Making a bootstrap see the offset charge of a Cooper-pair box with Josephson energy −0.5 cos φ + cos 4φ

An island has H = 4(n − g)² + V in units of e²/2C, with V = −0.5 cos φ + cos 4φ and offset charge g = 0.3. The phase has period 2π, and n = −i d/dφ counts Cooper pairs, with no cut-off. Bound the ground energy E₀.

Bounds, including those on the charging energy, ε and the shift, are rounded outwards (lower ones down, upper ones up). Gaps and percentages come from the printed numbers.

The charging energy is 4n² − 2.4n + 0.36. With u = exp(iφ), n − g has the same commutators as n, so squares alone can't prove more than the ground energy at g = 0. But charges are integers, which makes P = n(n − 1) nonnegative.

Subtracting
  2n(n − 1)
leaves the charging energy 2n² − 0.4n + 0.36, which is at least 0.34 for all real n. Its offset can only raise the energy, so E₀ ≥ 0.34 + min ε, where ε is the local energy of any exp F under 2n² + V. Take
  F = 0.15 cos φ − 0.03 cos 4φ
  ∂F = −0.15 sin φ + 0.12 sin 4φ
  ε = −0.0369 − 0.2 cos φ + 0.0225 cos 2φ + 0.036 cos 3φ + 0.04 cos 4φ − 0.036 cos 5φ + 0.0144 cos 8φ
A sum of squares proves ε ≥ −0.23, so E₀ ≥ 0.11. On the charge states −1, 0, 1, 4,
  H = [6.76, −0.25, 0, 0; −0.25, 0.36, −0.25, 0.5; 0, −0.25, 1.96, 0; 0, 0.5, 0, 54.76],
and the vector (0.04, 1, 0.15, −0.01) gives E₀ ≤ 0.3080.

Level L imposes ⟨O†O⟩ ≥ 0 on products of up to L of V's exponentials, or up to L − 1 and one charge, and ⟨O†PO⟩ ≥ 0 on products of up to L − 1. The duals are checked exactly. The gap is the distance to the best upper bound, relative to the shift E₀(g) − E₀(0) ≈ 0.343.

L | free moments | lower bound without P | with P | gap | seconds
1 | 10 | −0.14 | 0.11 | 0.57 | 0.01
2 | 32 | −0.03891 | 0.30392 | 9.0×10⁻⁴ | 0.04
3 | 56 | −0.03886735 | 0.30422894 | 4.1×10⁻⁷ | 0.2

A trial state with |n| ≤ 30 gives E₀ ≤ 0.30422908. At g = 0, the last bound without P and a similar trial state put E₀(0) in [−0.03886735, −0.03886734], so the shift lies in [0.34309628, 0.34309643].

kept at level 2 (selected cases) | lower bound | part of the full gain
no P | −0.0390 | 0%
only ⟨P⟩ ≥ 0 | 0.2694 | 89.9%
everything | 0.3039 | 100%

The last optimum without P has ⟨n⟩ = g and ⟨n(n − 1)⟩ = −0.20, which no integer charge allows.

As the offset varies:

g | E₀, from level 2 and a trial state
0.1 | [−0.000243, −0.000153]
0.2 | [0.11514, 0.11530]
0.4 | [0.55080, 0.55171]
0.5 | [0.7264, 0.7342]